A one-dimensional cluster A₃B with contact forces

The real line holds three bosons A of mass 1 and a fixed centre B. H = Σpᵢ²/2mᵢ + Σgᵢⱼδ(xᵢ − xⱼ) over six pairs (ħ = 1), where g(AA) = 1 and g(AB) = −3. Is A₃B stable, and where is the bottom E of its spectrum?

Decimal bounds, including those on the margin of stability, are rounded outwards (lower ones down, upper ones up). Percentages come from the printed bounds.

A pair of reduced mass μ has the cusp exp(−κ|x|), with κ = −μg: κ(AA) = −1 × 1/2 = −1/2 and κ(AB) = 3 × 1 = 3. So AB is bound at −½ × 3 × 3 = −9/2.

Share each particle's kinetic energy equally among its attractive pairs (one for A), which then have reduced masses μ(AB) = 1. Dropping the AA repulsion leaves E ≥ −Σμg²/2 = −27/2 = −13.5000.

Barta: E is at least the least Hψ/ψ of any positive ψ. The product ψ of the six cusps cancels every δ, and decays in each gap at the rate a = Σκ of the pairs spanning it. With vᵢ = −∂ᵢ ln ψ/mᵢ, the two orderings up to reflection have
ordering | a | v | Hψ/ψ = −Σ½mv² | probability
AAAB | 2, 5, 9 | −2, −3, −4, 0 | −2 − 9/2 − 8 = −29/2 | 2/11
AABA | 2, 5, 2 | −2, −3, 0, 2 | −2 − 9/2 − 2 = −17/2 | 9/11
The least value, in AAAB, proves E ≥ −29/2 = −14.5000. The probabilities go as 1/Πa, and averaging gives E ≤ −211/22 ≤ −9.5909.

The v need not be a gradient. Squaring ∂ᵢ + mᵢvᵢ proves E ≥ −max Σ½mv² whenever the separation speeds of two neighbours, before and after their exchange, add up to at least −2g: −2 for AA and 6 for AB. The centre B keeps v = 0. The optimum rounds to this, with v reversed and negated in mirror images.
ordering | v | Σ½mv²
AAAB | −1.42, −2.42, −3.42, 0 | 9.7846
AABA | −2, −3, 0, 2.58 | 9.8282
In AABA, for instance, AA has 2 × (−1) = −2, AB has 3 + 3 = 6 with ABAA and BA has 2.58 + 3.42 = 6 with AAAB. Hence E ≥ −9.8282.

For an upper bound, let the rate in a gap depend freely on the two groups that it separates: a = 2.2 for A–A₂B, 8.5 for B–A₃ and 5.1 for A₂–AB.
ordering | probability | v | Σ½mv² | contacts Σga
AAAB | 0.2056 | −2.2, −2.9, −3.4, 0 | 12.41 | 2.2 + 5.1 − 25.5 = −18.2
AABA | 0.7944 | −2.2, −2.9, 0, 2.2 | 9.045 | 2.2 − 15.3 − 6.6 = −19.7
The unrounded entries give E ≤ −9.6557, and sums of 3, 8 and 24 such functions, with identical particles told apart and then symmetrized, give −9.6926, −9.7111 and −9.7153 (1.3 s).

Against E ≤ −9.7153, relative gaps are 39% for shared kinetic energy, 49% for Barta and 1.0% for the unrounded v, whose bound is −9.8168 (8 ms). Dropping the AA repulsion lowers that to −13.500. Uncertified, the optimum's multipliers (and the trial state) give probability 0.738 (0.775) to AABA and 0.262 (0.225) to AAAB, while ⟨δ⟩ is 0.95 (1.03) for AA and 2.50 (2.50) for AB.

The same bound on the fragments gives thresholds of at least −7.6881 for A + A₂B, −9/2 for A₂ + AB and 0 for B + A₃. So A₃B is stable, by at least 2.0272, or about 21% of |E|.